Is there a gap in a qutrit chain with the moves 01 ↔ 10, 02 ↔ 11 ↔ 20 and 12 ↔ 21?

Each site of an infinite chain has the states |0⟩, |1⟩, |2⟩, and H = Σhᵢ, where hᵢ acts on 2 consecutive sites as P₁ + P₂ + P₃ + P₄, with orthogonal projectors on
P₁: 3|01⟩ − 2|10⟩
P₂: 3|02⟩ − |11⟩ + 2|20⟩
P₃: |12⟩ − 2|21⟩
P₄: |22⟩
Bound Δ, the infimum of the positive spectrum over all finite defects and domain walls between zero-energy states.

All bounds are rounded outwards (lower ones down, upper ones up). The percentage width comes from the printed bounds, as does the percentage after “at least”, which is rounded down.

The moves conserve the count N(1) + 2N(2). Up to period 3, the repeating pattern on which no term acts is 0.

Upper bounds. H maps a finite defect in such patterns only to other shapes and positions of it, and any positive level among these is at least Δ (z is the Bloch phase per step, tried at ±1). A search of hundreds of defects for low levels gave these examples:
- …000 1 000… only hops, in steps of 1. On it 13H = 13 − 6z − 6z⁻¹. At z = 1 this is 1/13.
- …000 2 000… reaches more than 1000 shapes. Keeping 3, 10, 40, 200, 1000 of them, always adding the narrowest neighbour (widths up to 3, 10, 40, 200, 1000), and minimizing ⟨H²⟩/⟨H⟩, which ignores zero modes, gives Δ ≤ 0.0663523, 0.0663523, 0.0663523, 0.0663523, 0.0663523, the last at z = −1.

On 3 sites, h₁+h₂ splits the strings on which it acts into connected classes:
001 010 100: [[9,−6,0], [−6,13,−6], [0,−6,4]]/13, eigenvalues 0, 7/13, 19/13
002 011 020 101 110 200: [[117,−39,78,0,0,0], [−39,139,−26,−84,0,0], [78,−26,169,0,−39,78], [0,−84,0,182,−84,0], [0,0,−39,−84,69,−26], [0,0,78,0,−26,52]]/182, characteristic polynomial x²(16562x⁴ − 66248x³ + 91619x² − 50742x + 9259), eigenvalues 0 (×2), 0.367, 0.739, 1.26, 1.63
012 021 102 111 120 201 210: [[812,−364,−420,0,0,0,0], [−364,1313,0,−195,0,390,0], [−420,0,865,−195,390,0,0], [0,−195,−195,130,−130,−130,0], [0,0,390,−130,442,0,−364], [0,390,0,−130,0,890,−420], [0,0,0,0,−364,−420,1008]]/910, eigenvalues 0, 0.00980, 0.538, 0.596, 1.40, …
022 112 121 202 211 220: [[115,−15,0,30,0,0], [−15,19,−28,−10,0,0], [0,−28,70,0,−28,0], [30,−10,0,65,−15,30], [0,0,−28,−15,61,−10], [0,0,0,30,−10,90]]/70, characteristic polynomial 1225x⁶ − 7350x⁵ + 16729x⁴ − 17916x³ + 8981x² − 1730x + 25, eigenvalues 0.0157, 0.493, 0.656, 1.34, …
122 212 221: [[6,−2,0], [−2,5,−2], [0,−2,9]]/5, eigenvalues 3/5, 7/5, 2
222: 2

Lower bounds. Let εₘ be the least nonzero level of m consecutive terms with open ends. Terms more than 1 apart commute, so their products are ≥ 0, and ‖h‖ ≤ 1. Squaring the block and adding its translates, as Knabe did, then gives Δ ≥ (mεₘ − 1)/(m − 1), which no length below makes positive. More flexibly, a semidefinite program makes Σᵢⱼhᵢhⱼ/(m − |i − j|) − γΣhᵢ/m + Y⊗1 − 1⊗Y ≥ 0 on the block, where Y acts on the excited states of m − 1 terms, within each class of strings that they connect. Over all translates Y cancels and only distant products are missing, so H² ≥ γH and Δ ≥ γ.
m | largest matrix | εₘ ≥ | in the class of | unknowns in Y | γ | seconds
2 | 7 | 0.00980 | 012 | 4 | fails (≈ −0.91) | 0.03
3 | 19 | 0.00646 | 0012 | 62 | 0.00405 | 0.08
4 | 51 | 0.00536 | 00012 | 554 | 0.0649 | 0.3
5 | 141 | 0.00494 | 000012 | 4533 | 0.0663522 | 15

What mattered at m = 4. Each version of that inequality is limited by a worst block state (uncertified), whose products at distance 0, 1, … add up to about the best γ, in units of its energy. With Y = 0 it has 31, 47, 19, 3% of its energy on successive terms, whereas Y forces equal shares.
version | % of its energy in the leading parts of h | products by distance | γ
Y = 0 | P₂: 36, P₃: 33, P₁: 22, P₄: 9 | 1.000, −1.340, 0.051, 0.003 | none
no products beyond distance 1 | P₂: 61, P₁: 39, the rest: <1 | 1.000, −1.036 | none
full | P₂: 67, P₁: 30, P₃: 3, the rest: <1 | 1.0000, −0.9668, 0.0292, 0.0025 | 0.0649

So 0.0663522 ≤ Δ ≤ 0.0663523, a width of under 0.001% of the upper bound. The level ε₅ ≤ 0.00495, with 40, 53, 6, 1, <1% of its energy on successive terms, lies at least 92% below Δ: the ends put it inside the bulk gap.